Squares of differential operators for a quartic dispersion

(a) On the line, with p = −i d/dx, let H = p⁴ + 2p² + x². Enclose E₀, the infimum of ⟨H⟩.
(b) As in (a), with H = p⁴ + 2p² + 4x².
(c) As in (a), with H = p⁴ + 2p² + 6x².

Bounds are rounded outwards (lower ones down, upper ones up). Gaps and percentages come from the rounded numbers as printed.

(a) H is real, so take ψ real. Products are reduced by parts: ∫fψψ′ = −½∫f′ψ², ∫fψ′ψ″ = −½∫f′ψ′² and ∫fψψ″ = ∫(½f″ψ² − fψ′²).

The squares
  ‖ψ″ + (1/6)ψ‖² = ⟨p⁴ − (1/3)p² + 1/36⟩
  (7/3)‖ψ′ + (9/14)xψ‖² = ⟨(7/3)p² + (27/28)x² − 3/2⟩
  (1/28)‖xψ‖² = ⟨(1/28)x²⟩
add up to ⟨H − 53/36⟩, so E₀ ≥ 53/36 > 1.472.

The state e^(−x²/4) has ⟨p⁴⟩ = 3/16, ⟨p²⟩ = 1/4 and ⟨x²⟩ = 1, so E₀ ≤ 3/16 + 1/2 + 1 = 27/16 < 1.688.

So 1.472 ≤ E₀ ≤ 1.688, a gap of 13% of the height above the least value of H's Weyl symbol (1.68). Numerically (uncertified) E₀ ≈ 1.6778. On the same scale the lower bound misses it by 12%, and the upper by 0.61%.

(b) The squares
  ‖ψ″ + (1/2)ψ‖² = ⟨p⁴ − p² + 1/4⟩
  3‖ψ′ + (9/8)xψ‖² = ⟨3p² + (243/64)x² − 27/8⟩
  (13/64)‖xψ‖² = ⟨(13/64)x²⟩
add up to ⟨H − 25/8⟩, so E₀ ≥ 25/8 > 3.12.

The state e^(−x²/2) has ⟨p⁴⟩ = 3/4, ⟨p²⟩ = 1/2 and ⟨x²⟩ = 1/2, so E₀ ≤ 3/4 + 1 + 2 = 15/4 = 3.75.

So 3.12 ≤ E₀ ≤ 3.75, a gap of 17% of the height above the least value of H's Weyl symbol (3.71). Numerically (uncertified) E₀ ≈ 3.705. On the same scale the lower bound misses it by 16%, and the upper by 1.2%.

(c) The squares
  ‖ψ″ + (1/3)ψ‖² = ⟨p⁴ − (2/3)p² + 1/9⟩
  (8/3)‖ψ′ + (3/2)xψ‖² = ⟨(8/3)p² + 6x² − 4⟩
add up to ⟨H − 35/9⟩, so E₀ ≥ 35/9 > 3.88.

The state e^(−x²/2) has ⟨p⁴⟩ = 3/4, ⟨p²⟩ = 1/2 and ⟨x²⟩ = 1/2, so E₀ ≤ 3/4 + 1 + 3 = 19/4 = 4.75.

So 3.88 ≤ E₀ ≤ 4.75, a gap of 19% of the height above the least value of H's Weyl symbol (4.70). Numerically (uncertified) E₀ ≈ 4.698. On the same scale the lower bound misses it by 17%, and the upper by 1.1%.